Searching for the best lower bound from a fixed number of operators: one C–N σ bond and one N–H σ bond of allylamine with its C3–N bond stretched to 3.60 Å

Allylamine (C₃H₇N, SMILES C=CCN, with its heavy atoms numbered from the left), with its C3–N bond stretched from 1.46 to 3.60 Å. Bond lengths in Å: N–H10 1.02. We keep 4 electrons in 4 localized RHF/6-31G* orbitals, and freeze the other 28. Filled in the mean field: 1 = σ(N–H10), 2 = σ(C3–N). Empty: 3 = σ*(C3–N), 4 = σ*(N–H10).

Let a_p and b_p remove an up and a down electron from orbital p, and E_pq = a_p†a_q + b_p†b_q. Then H = Σ h_pq E_pq + ½ Σ (pq|rs) (E_pq E_rs − δ_qr E_ps) is defined by these rounded integrals, with h_pq = h_qp and (pq|rs) = (qp|rs) = (rs|pq). Any others are set to zero. That can drop small repulsion integrals, apart from their mean field, which we add to h. With that and the rounding, this H is only a model of the active space. Energies are in millihartree.
h11 = −2259, h22 = −1328, h33 = −1074, h44 = −1236, h12 = −23, h13 = 4, h14 = −187, h23 = 408, h24 = −13, h34 = 14
(11|11) = 767, (11|22) = 374, (11|33) = 301, (11|44) = 678, (22|22) = 368, (22|33) = 358, (22|44) = 350, (33|33) = 412, (33|44) = 285, (44|44) = 660
(12|12) = 26, (13|13) = 17, (14|14) = 170, (23|23) = 182, (24|24) = 13, (34|34) = 11
(11|13) = 4, (11|14) = 49, (11|23) = −184, (11|24) = 9, (22|12) = 9, (22|13) = −5, (22|14) = 76, (22|23) = −61, (33|12) = 6, (33|13) = −5, (33|14) = 62, (33|23) = 32, (44|13) = 4, (44|14) = 15, (44|23) = −168, (44|24) = 8, (44|34) = 2
(12|13) = −21, (12|14) = 6, (12|23) = −3, (12|24) = 14, (12|34) = −13, (13|14) = −2, (13|24) = −12, (13|34) = 12, (14|23) = −59, (14|24) = −3, (14|34) = 3, (23|24) = −2, (23|34) = −2, (24|34) = −12

E₀ is the lowest energy of this finite-basis H for 4 electrons with total spin 0. ⟨H⟩ is linear in the moments γ_pq = ⟨E_pq⟩ and Γ(pq|rs) = ⟨E_pq E_rs⟩ − δ_qr γ_ps, the spin-free one- and two-electron reduced density matrices (RDMs). As H is real, we can take the state to be real, with γ_pq = γ_qp and Γ(pq|rs) = Γ(rs|pq) = Γ(qp|sr). Minimizing ⟨H⟩ over all values of the moments that meet a chosen set of necessary conditions is a semidefinite program, and gives a lower bound (the variational 2-RDM method, or bootstrap).

Our operators are the excitations E_pq, the triplet excitations M_pq = √6 b_p†a_q, the singlet pairs S_pq = b_q a_p + b_p a_q, the triplet pairs T_pq = √6 a_q a_p, the hole pairs S† and T†, and c_p = √2 a_p and c†. The square roots only clear fractions. Averaging a state over all directions of its spin leaves γ and Γ unchanged, so we always do so, for trial states too. Then γ and Γ determine the averages of our operators' products, through ⟨a_p†a_q⟩ = γ_pq/2, ⟨a_p†b_r†b_s a_q⟩ = [2Γ(pq|rs) + Γ(ps|rq)]/6 and ⟨a_p†a_r†a_s a_q⟩ = [Γ(pq|rs) − Γ(ps|rq)]/6, and the same with a and b exchanged.

The N-representability conditions that we impose are:
- Sum rules, two for the number of electrons and one for the total spin: Σ γ_pp = 4, Σ_r Γ(pq|rr) = 3γ_pq and Σ_r Γ(pr|rq) = 0.
- The square O†O has ⟨O†O⟩ ≥ 0 for every real combination O of the operators in a chosen basis, so that their moment matrix ⟨A†B⟩ is positive semidefinite. It has a block for each type of operator, and the constant 1 counts as type E. Complete blocks give the P (S, T), Q (S†, T†) and G (E, M) conditions.

For a cubic operator O, the three-body terms cancel in the anticommutator {O†, O} = O†O + OO†, which we take as its square. So ⟨{O†, O}⟩ ≥ 0 is one more condition on the same moments (Erdahl). Cubic operators in the basis get blocks of their own, with entries ⟨{A†, B}⟩. The blocks Ec and Ma hold the products E_pq c_r (spin 1/2) and M_pq a_r (spin 3/2), and if complete they give the T2 condition. Sc and Ta hold S_pq c_r (spin 1/2) and T_pq a_r (spin 3/2), and give T1. Not all are independent, as S_pq c_r + S_qr c_p + S_rp c_q = 0.

This H is small enough to diagonalize, so we do that first. To make a trial state, we take the main kets of the exact lowest state, and optimize and round their amplitudes. This trial state, which we don't normalize, gives an upper bound. In its kets, pq creates the singlet pair a_p†b_q† + a_q†b_p†, and pp creates a_p†b_p†.
ψ = 500|11 22⟩ − 269|11 33⟩ + 66|11 23⟩ − 44|22 44⟩ + 25|33 44⟩ − 12|12 34⟩ + 7|11 34⟩ − 5|23 44⟩ + 4|14 22⟩ − 3|22 33⟩ − 2|12 33⟩ + 2|14 23⟩ − |13 44⟩ + |22 34⟩ + |24 33⟩
Its energy is U ≈ −4712.462, and its correlation energy, counted from its first ket, is 117. The orbitals hold 1.98, 1.53, 0.47 and 0.02 electrons. By the gap we mean U minus the lower bound, and by a gain or loss a rise or fall of the lower bound. We also use E₀ to judge our progress and decide when to stop.

We start with every linear and quadratic operator in the basis. The bound is then −4714.342.

We may add 6 operators, and want the smallest gap. We first choose them greedily. At each step we look for single operators or small groups that would rule out the current minimizer, and shortlist them, mainly by cheap estimates that use ψ. We try each candidate by solving again, and keep the one that raises the bound most per operator. Those that we show or work through are picked afterwards: the winner, and a sample that favours large gains and violations. Choices are made before rounding, and ties or very near ties are broken arbitrarily. Gains, losses and computed bounds follow from the rounded gaps, so a very small gain or loss shows as zero. Moments, matrix entries, weights and other diagnostics are each rounded from unrounded values, so they can disagree in the last digits, or show as zero when small. Numbers are computed in floating point unless they are called proved. Proved bounds are rounded outwards, and the windows between them come from the printed numbers, as do percentages. By the minimizer we mean the optimal moments, taken near their analytic centre if they aren't unique.

In tables, O combines the new operators, and perhaps some already in the basis, so that its square has a negative average at the minimizer.

Steps 1 and 2, showing only what we keep:
step | gap | add | O | ⟨{O†, O}⟩ | in ψ | gain
1 | 1.880 | E21c4, E31c1, E34c4 | E21c4 + 0.1 E31c1 − 0.1 E34c4 | −0.010 | 0.0068 | 0.920
2 | 0.960 | E24c4 | E21c4 − 0.1 E34c4 + 0.05 E31c1 + 0.03 E24c4 | −0.0010 | 0.0012 | 0.096

The dual solution is a certificate: it writes ⟨H⟩ as the bound plus nonnegative terms, such as weighted squares. A term's slack is its value in ψ, so the slacks add up to the gap and show where the bound, or ψ, falls short. In a tight certificate, an operator's square can therefore have a large weight only if the operator nearly annihilates ψ. A certificate's split into squares isn't unique, so squares that we quote in different places can come from different splits. If a square averages to −v at the minimizer, forcing it up to zero should raise the bound by about kv²/2, where k is its stiffness. A new operator often gains more than that, since it allows other squares too. One extra solve gives the stiffness of every square: 1/k = gᵀ(∇²Φ)⁻¹g, where g is the gradient of that average with respect to the independent moments, and Φ = −μ Σ log det is the interior-point solver's barrier, summed over the blocks and scalar inequalities, at the central path's point with μ = gap/200.

Step 3. The gap is 0.864. We try 47 candidates, and show 10.
Slack in each block or other part of the certificate, leaving out any that rounds to zero: E 0.41, M 0.16, S 0.06, S† 0.08, T 0.02, T† 0.02, Ec 0.11.
Terms with most slack, taking at most one from each block: the square of E33 + 0.87 E22 + 0.49 E23 − 1.86 + … with weight 171 has 0.21; the square of M14 − 0.34 M33 + 0.28 M23 − 0.15 M22 + … with weight 63 has 0.12.
(a) The minimizer has Γ(24|43) = 0.0029 (−0.0003 in ψ; coefficient −24 in ⟨H⟩, counting every term with this moment) and Γ(22|44) = 0.0247 (0.0257 in ψ). For A = S24c1 and B = S34c1,
⟨{A†, A}⟩ = 4 − 2γ11 − 2γ22 − 2γ44 + Γ(11|22) + Γ(11|44) + 2Γ(22|44) + 2Γ(24|42) = −0.0014
⟨{A†, B}⟩ = −2γ23 + Γ(11|23) + 2Γ(23|44) + 2Γ(24|43) = 0.0067, ⟨{B†, B}⟩ = 4 − 2γ11 − 2γ33 − 2γ44 + Γ(11|33) + Γ(11|44) + 2Γ(33|44) + 2Γ(34|43) = 0.007
So O = A − 0.5B has ⟨{O†, O}⟩ = −0.0064, against 0.0028 in ψ.
Adding S24c1 and S34c1 would give the enlarged matrix the lowest eigenvalue −0.0051, whose eigenvector's square has stiffness 9000, which suggests a gain of 0.12. They gain 0.099, and separately they gain 0.025 and 0.000.
(b) The minimizer has Γ(14|23) = 0.066 (0.050 in ψ; coefficient −118 in ⟨H⟩). For A = E21c4, B = E34c4, C = E31c1 and D = E21c3,
⟨{A†, A}⟩ = 2γ22 + Γ(11|44) + 2Γ(12|21) − Γ(22|44) = 0.00992
⟨{A†, B}⟩ = Γ(12|34) = 0.0517, ⟨{B†, B}⟩ = γ33 − Γ(33|44) + Γ(44|44) = 0.468
⟨{A†, C}⟩ = −Γ(13|24) − Γ(14|23) = −0.0907, ⟨{B†, C}⟩ = Γ(14|14) = −0.178, ⟨{C†, C}⟩ = γ33 + Γ(11|11) − Γ(11|33) = 1.53
⟨{A†, D}⟩ = Γ(11|34) − Γ(22|34) = −0.0325, ⟨{B†, D}⟩ = 0, ⟨{C†, D}⟩ = −2Γ(13|23) = −0.035, ⟨{D†, D}⟩ = 2γ22 + Γ(11|33) + 2Γ(12|21) − Γ(22|33) = 0.92
So O = A − 0.1B + 0.05C + 0.04D has ⟨{O†, O}⟩ = −0.00047, against 0.0014 in ψ.
Adding E21c3 would give eigenvalue −0.0013 and stiffness 95000, so we expect 0.080. It gains 0.099.
Gains from other candidates: E11c4 → 0.018; E12c4 → 0.085; E14c2 → 0.033; E24c1 → 0.039; E31c2 → 0.032; E31c4 → 0.058; M32a3 and M43a4 → 0.081; S24c1 → 0.025.
We keep E21c3, which takes two electrons from σ(N–H10) and σ*(C3–N) and puts one into σ(C3–N). The new certificate has E21c3 in the square of E21c4 − 0.1 E34c4 + 0.05 E31c1 + 0.03 E21c3 + …, with weight 114.

Step 4. The gap is 0.765. We try 40 candidates, and show 10.
The minimizer has Γ(44|44) = 0.0172 (0.0156 in ψ) and Γ(33|44) = 0.0121 (0.0102 in ψ). For A = M43a4,
⟨{A†, A}⟩ = 3γ44 − Γ(33|44) − 2Γ(34|43) − 3Γ(44|44) = −0.0007
So O = A has ⟨{O†, O}⟩ = −0.00070, against 0.00045 in ψ.
Adding M43a4 would give eigenvalue −0.00072 and stiffness 53000, so we expect 0.014. It gains 0.012.
Other candidates:
add | lowest eigenvector of the enlarged matrix | eigenvalue −v | eigenvector's square in ψ | k | kv²/2 | gain
E12c4 | E21c4 − 0.09 E34c4 + 0.05 E31c1 − 0.04 E12c4 + … | −0.0013 | 0.0010 | 64000 | 0.054 | 0.079
E14c2 | E21c4 − 0.09 E34c4 + 0.05 E31c1 + 0.018 E14c2 + … | −0.00031 | 0.00054 | 750000 | 0.036 | 0.030
E24c1 | 0.9 E24c1 − 0.4 E21c4 + 0.06 E34c4 − 0.03 E31c1 + … | −0.0019 | 0.00072 | 32000 | 0.058 | 0.057
E31c4 | 0.7 E21c4 + 0.7 E31c4 − 0.07 E34c4 + 0.03 E31c1 + … | −0.0036 | 0.00058 | 6700 | 0.043 | 0.060
E34c1 | E21c4 + 0.3 E34c1 − 0.09 E34c4 + 0.04 E31c1 + … | −0.00020 | 0.00089 | 500000 | 0.010 | 0.017
E41c2 | E21c4 − 0.1 E34c4 + 0.05 E31c1 − 0.007 E41c2 + … | −0.00014 | 0.00054 | 490000 | 0.005 | 0.009
E42c1 | E21c4 − 0.1 E34c4 + 0.05 E31c1 − 0.007 E42c1 + … | −0.00014 | 0.00054 | 490000 | 0.005 | 0.009
S13c4 | S13c4 | −0.0011 | 0.0016 | 18000 | 0.011 | 0.011
S24c1 | S24c1 | −0.0015 | 0.0013 | 26000 | 0.029 | 0.024
We keep E12c4, which takes two electrons from σ(C3–N) and σ*(N–H10) and puts one into σ(N–H10).

With 6 operators added, the bound is −4713.148 and the gap is 0.686.

Later choices can make earlier ones redundant, so we next try swaps. We take out each of the added operators in turn, try up to 20 likely others in its place, and list the best of them. For up to seven rounds we make the best swap, unless it gains very little. After the first round, a table may show only the best swap and a random sample of the others.

Swap 1. The gap is 0.686.
take out | gap without it | put in | gap then
E12c4 | 0.765 | E31c4 | 0.705
E21c3 | 0.779 | E31c4 | 0.702
E21c4 | 1.880 | E34c1 | 1.552
E24c4 | 0.783 | E24c1 | 0.659
E31c1 | 1.139 | E24c1 | 1.025
E34c4 | 1.262 | E24c1 | 1.171
Without E24c4, the minimizer has Γ(24|42) = −0.0142 (−0.0133 in ψ; coefficient 13 in ⟨H⟩). For A = E24c1 and B = E34c4,
⟨{A†, A}⟩ = 2γ22 − Γ(11|22) + Γ(11|44) + 2Γ(24|42) = −0.0007
⟨{A†, B}⟩ = −Γ(12|34) − Γ(14|32) = −0.019, ⟨{B†, B}⟩ = γ33 − Γ(33|44) + Γ(44|44) = 0.47
So O = A + 0.04B has ⟨{O†, O}⟩ = −0.0015, against 0.0012 in ψ.
We swap E24c4 for E24c1.

Swap 2. The gap is 0.659.
take out | gap without it | put in | gap then
E12c4 | 0.760 | E24c4 | 0.708
E21c3 | 0.773 | E23c1 | 0.690
E21c4 | 1.746 | E14c2 | 1.699
E24c1 | 0.783 | E31c4 | 0.684
E31c1 | 1.092 | E24c4 | 1.025
E34c4 | 1.199 | E24c4 | 1.171
These swaps would gain very little, if anything, so we stop.

A greedy search favours the blocks that it has already opened. So for each block that lacks more than 4 operators at the start, we also try filling it first, and using the others only once it stops gaining. In both stages we undo any last steps that gain little per operator. These are the operators picked, with the gap after each:
Block Ec first: we end with the same operators as the greedy search.
Block Ma first: M11a3, M12a4, M22a3 and M41a2 → 0.894; M21a4 → 0.723; M31a2 → 0.513.
Block Sc first: S11c3 and S12c4 → 1.421; S44c3 → 0.946; S11c2 → 0.838; S13c4 → 0.728; S22c3 → 0.639.
We also try a beam search, with a tighter shortlist. It extends each basis by only its most promising candidates, and keeps the best four such bases of each size, counting those with equal gaps as one. It picks these, with the gap after each: M12a4 and M22a3 → 1.459; M21a4 → 1.189; M41a2 → 0.878; M31a2 → 0.664; M43a4 → 0.513.

We can also work downwards, by completing blocks and then repeatedly dropping the new operators that the certificate needs least, until few enough are left:
blocks completed | new operators | gap with them all | left after pruning | gap
Ec | 64 | 0.043 | E11c1, E21c1, E21c2, E21c4, E24c4, E34c1 | 0.806
Ma | 24 | 0.133 | M12a4, M13a4, M22a3, M23a4, M32a3, M41a3 | 0.758
Sc | 24 | 0.133 | S11c2, S24c3, S33c4, S34c1, S44c1, S44c2 | 1.164
all | 116 | 0.041 | E21c1, E24c4, E34c1, S11c3, S14c2, S44c3 | 1.223

The best choice that we kept is M12a4, M21a4, M22a3, M31a2, M41a2 and M43a4, with a gap of 0.513 against the greedy 0.686. It has 0 operators in common with the greedy choice.

Completing every cubic block would leave a gap of 0.041.

The sum-of-squares certificate for the conditions that we chose, rounded to rational numbers and verified in exact arithmetic, proves E₀ ≥ −4712.975. These are some of its main squares:
weight | operator | slack
512 | E14 + 0.1 E22 − 0.09 E23 − 0.19 + … | 0.10
205 | E33 + 0.83 E22 + 0.64 E23 − 1.83 + … | 0.16
21 | S33 + 0.73 S23 + 0.44 S22 + 0.18 S14 + … | 0.04
14 | E23 + 0.53 E32 + 0.41 E24 − 0.26 E22 + … | 0.04
13 | S22† − 0.59 S23† + 0.46 S33† + 0.32 S14† + … | 0.02
158 | M22a3 − 0.12 M43a4 + 0.04 M12a4 + … | 0.05
To see why E23 and E32 go together, note that E23|11 33⟩ = E32|11 22⟩. These kets have amplitudes −269 and 500 in ψ, so they cancel in E23 + 0.54 E32. Its square averages to 0.070 in ψ, against 0.49 for E23 alone.
Note that S22†|11 33⟩ = S33†|11 22⟩. These kets have amplitudes −269 and 500 in ψ, so they cancel in S22† + 0.54 S33†. Its square averages to 0.0013 in ψ, against 0.87 for S22† alone.
Note that (M22a3)†|12 34⟩ = −(M12a4)†|11 33⟩. These kets have amplitudes −12 and −269 in ψ, so they cancel in the adjoint of M22a3 + 0.045 M12a4. Its square averages to 0.0021 in ψ, against 0.0053 for M22a3 alone.

With the trial state, we have proved −4712.975 ≤ E₀ ≤ −4712.461, a window of 0.514, or 0.44% of ψ's correlation energy. Our earlier diagonalization gave E₀ ≈ −4712.497, so the lower bound is off by 0.478 and the upper by 0.036.